A stack of three layers of electrons and holes

Fermions with the Coulomb interaction fill parallel planes, each with density 1/(πr_s²) and a neutralizing background in that plane, with no tunnelling. In Hartree units, we bound the ground-state energy per particle, ε, for d = 1, 2 and 4.

Layer | Height z | Charge | r_s | Flavours | Principal masses
1 | 0 | −1 | 1.5 | 4 | 5, 10
2 | d | 1 | 1.5 | 2 | 5
3 | 3d | −1 | 2 | 2 | 2, 4

Bounds on ε are rounded outwards (lower ones down, upper ones up). Gaps and the trial's gain come from the printed numbers.

A layer with ν flavours has kinetic energy at least t = 1/(ν m r_s²), and its Fermi sea has the exchange energy −8/(3π√ν r_s), with m the masses' geometric mean and exchange reduced by the ellipse. From above, each layer is independently a sea, a polarized sea or a crystal (a polarized determinant of Gaussians on a triangular lattice). Let x be its share of the particles.

Layer | Share x | t | Exchange | Best state | Kinetic | Potential
1 | 16/41 | 0.0157 | −0.281 | crystal | 0.1154 | −0.6495
2 | 16/41 | 0.0444 | −0.400 | crystal | 0.1276 | −0.6289
3 | 9/41 | 0.0442 | −0.298 | crystal | 0.1181 | −0.4584
So Σxt = 0.0332 and ε ≤ −0.478.

From below (Onsager, Lieb–Narnhofer), smear each charge of layer i, and its background, over a ball of radius Rᵢ, and let zᵢⱼ be the layers' distances. By Newton's theorem that can only lower repulsion, and leaves attraction alone if Rᵢ + Rⱼ ≤ zᵢⱼ. The smeared energy is positive, once the self-energies 3x/(5R) are added. A sheet's potential is −2πn|z|, so unsmearing the backgrounds costs xᵢ⟨|zᵢⱼ + h − h′| − zᵢⱼ⟩/r_s,j² for each ordered pair of layers, h and h′ being heights in their balls. Within a layer that's 18xR/(35r_s²). For hollow shells 3/5 and 18/35 become 1/2 and 2/3.

d = 1 | 1 | 2 | 3
R | 0.5 | 0.5 | 1.5
R/r_s | 0.33 | 0.33 | 0.75
self-energy | 0.4683 | 0.4683 | 0.0878
own background | 0.0446 | 0.0446 | 0.0423
Opposite charges about touch for 1–2 (0.5 + 0.5 ≤ 1) and 2–3 (0.5 + 1.5 ≤ 2). No two layers' balls overlap. So ε ≥ 0.0332 − 1.0244 − 0.1315, which certifies −1.123.

d = 2 | 1 | 2 | 3
R | 1 | 1 | 2.16
R/r_s | 0.67 | 0.67 | 1.1
self-energy | 0.2341 | 0.2341 | 0.0610
own background | 0.0892 | 0.0892 | 0.0610
Opposite charges about touch for 1–2 (1 + 1 ≤ 2). No two layers' balls overlap. So ε ≥ 0.0332 − 0.5292 − 0.2394, which certifies −0.736.

d = 4 | 1 | 2 | 3
R | 1.62 | 1.62 | 2.16
R/r_s | 1.1 | 1.1 | 1.1
self-energy | 0.1445 | 0.1445 | 0.0610
own background | 0.1445 | 0.1445 | 0.0610
No two layers' balls overlap. So ε ≥ 0.0332 − 0.3500 − 0.3500, which certifies −0.667.

ε ≥ | d = 1 | d = 2 | d = 4
equal shells | −1.101 (R = 0.5) | −0.735 (R = 1) | −0.699 (R = 1.37)
unequal shells | −0.991 | −0.716 | −0.695
unequal balls | −1.123 | −0.736 | −0.667
best gap/0.511, the trial's gain over Σxt | 100.4% | 47% | 37%